Intensity-dependent Rabi model with a Kerr term: can a converged truncation be trusted?

A doublet (σz = ±1, σ₊ = σ₋† = |↑⟩⟨↓|) couples to an untruncated oscillator a. In units of a's quantum,
H = a†a + 6σz + 0.0002a†²a² + 0.6(a√(a†a) + √(a†a)a†)(σ₊ + σ₋).
Among the states that H connects to |0,↓⟩ (no quanta), the lowest level seems to settle when a few are kept. Is that plateau the sector's ground energy?

Bounds are rounded outwards (lower ones down, upper ones up). Gaps and percentages come from the printed numbers.

a√(a†a)σ₊ annihilates |0,↓⟩, and √(a†a)a†σ₊ and √(a†a)a†σ₋ alternately generate |0,↓⟩, |1,↑⟩, |2,↓⟩, |3,↑⟩, |4,↓⟩, …. In this chain d(n) = ⟨n|H|n⟩ and β(n) = ⟨n−1|H|n⟩², counting sites from 0.
|2j,↓⟩: d(2j) = 2j − 6 + 0.0002(2j)(2j−1) = 0.0008j² + 1.9996j − 6, β(2j) = 0.36(2j)².
|2j+1,↑⟩: d(2j+1) = (2j+1) + 6 + 0.0002(2j+1)(2j) = 0.0008j² + 2.0004j + 7, β(2j+1) = 0.36(2j+1)².
Thus d = −6, 7, −3.9996, 9.0012, −1.9976, 11.004, 0.006, 13.0084, … and β = 0, 0.36, 1.44, 3.24, 5.76, 9, 12.96, 17.64, ….

Cut after sites 1, 2, 3, 4, 6 and 8, the chain gives the upper bounds −6.02763356, −6.02922142, −6.02942207, −6.02944612, −6.02945098 and −6.02945117.

Further along, a flat wave of alternating sign has about this energy:
n | (d(n) + d(n+1))/2 | β(n+1) | β(n+2) | mean d minus both √β
2 | 2.5008 | 3.24 | 5.76 | −1.70
4 | 4.5032 | 9 | 12.96 | −2.10
10 | 10.52 | 43.56 | 51.84 | −3.28
20 | 20.58 | 158.76 | 174.24 | −5.22
40 | 40.82 | 605.16 | 635.04 | −8.98
100 | 102.5 | 3672.36 | 3745.44 | −19.3
200 | 208.5 | 14544.36 | 14689.44 | −33.3
400 | 432.5 | 57888.36 | 58177.44 | −49.3
1000 | 1200.5 | 360720.36 | 361441.44 | −1.30

For any weight q > 0, a link can lower the energy by at most qψ(n)² + (β/q)ψ(n−1)², by a completed square. So H ≥ diag R, with R(n) = d(n) − q(n) − β(n+1)/q(n+1) and q(0) = 0. The weights q(2j) = 0.625(2j) and q(2j+1) = 0.64(2j+1) give
R(2j) = 0.0008j² + 1.9996j − 6 − 0.625(2j) − 0.5625(2j+1) = 0.0008j² − 0.3754j − 6.5625,
R(2j+1) = 0.0008j² + 2.0004j + 7 − 0.64(2j+1) − 0.576(2j+2) = 0.0008j² − 0.4316j + 5.208.
So the lowest energy is E ≥ R(541) = −53.004.

Now keep up to 652 sites exact. Positive Schur pivots on those sites prove each lower bound. With S = d(0) − E ≈ 44.5:
last site kept | lower (pivots) | upper (chain cut there) | gap/S | time
81 | −53.1 (tail) | −13.3 | 0.89 | 8 ms
157 | −53.1 (tail) | −24.5 | 0.64 | 20 ms
262 | −53.1 (tail) | −36.8 | 0.37 | 20 ms
382 | −53.01 (tail) | −45.98 | 0.16 | 30 ms
512 | −53.01 (tail) | −50.18 | 0.064 | 50 ms
651 | −50.485154111 | −50.485154056 | 1.2e-9 | 70 ms
(tail): set by the least R further out.

So the plateau is misleading: E lies at least 44.45 below −6.02945117. The last trial state peaks on site 500, |500,↓⟩, with ⟨a†a⟩ ≈ 500 and ⟨σz⟩ ≈ −0.010, where the chain cut after site 8 has ⟨a†a⟩ ≈ 0.00467 and ⟨σz⟩ ≈ −0.995 (uncertified). The first bound is short by 5.7% of S.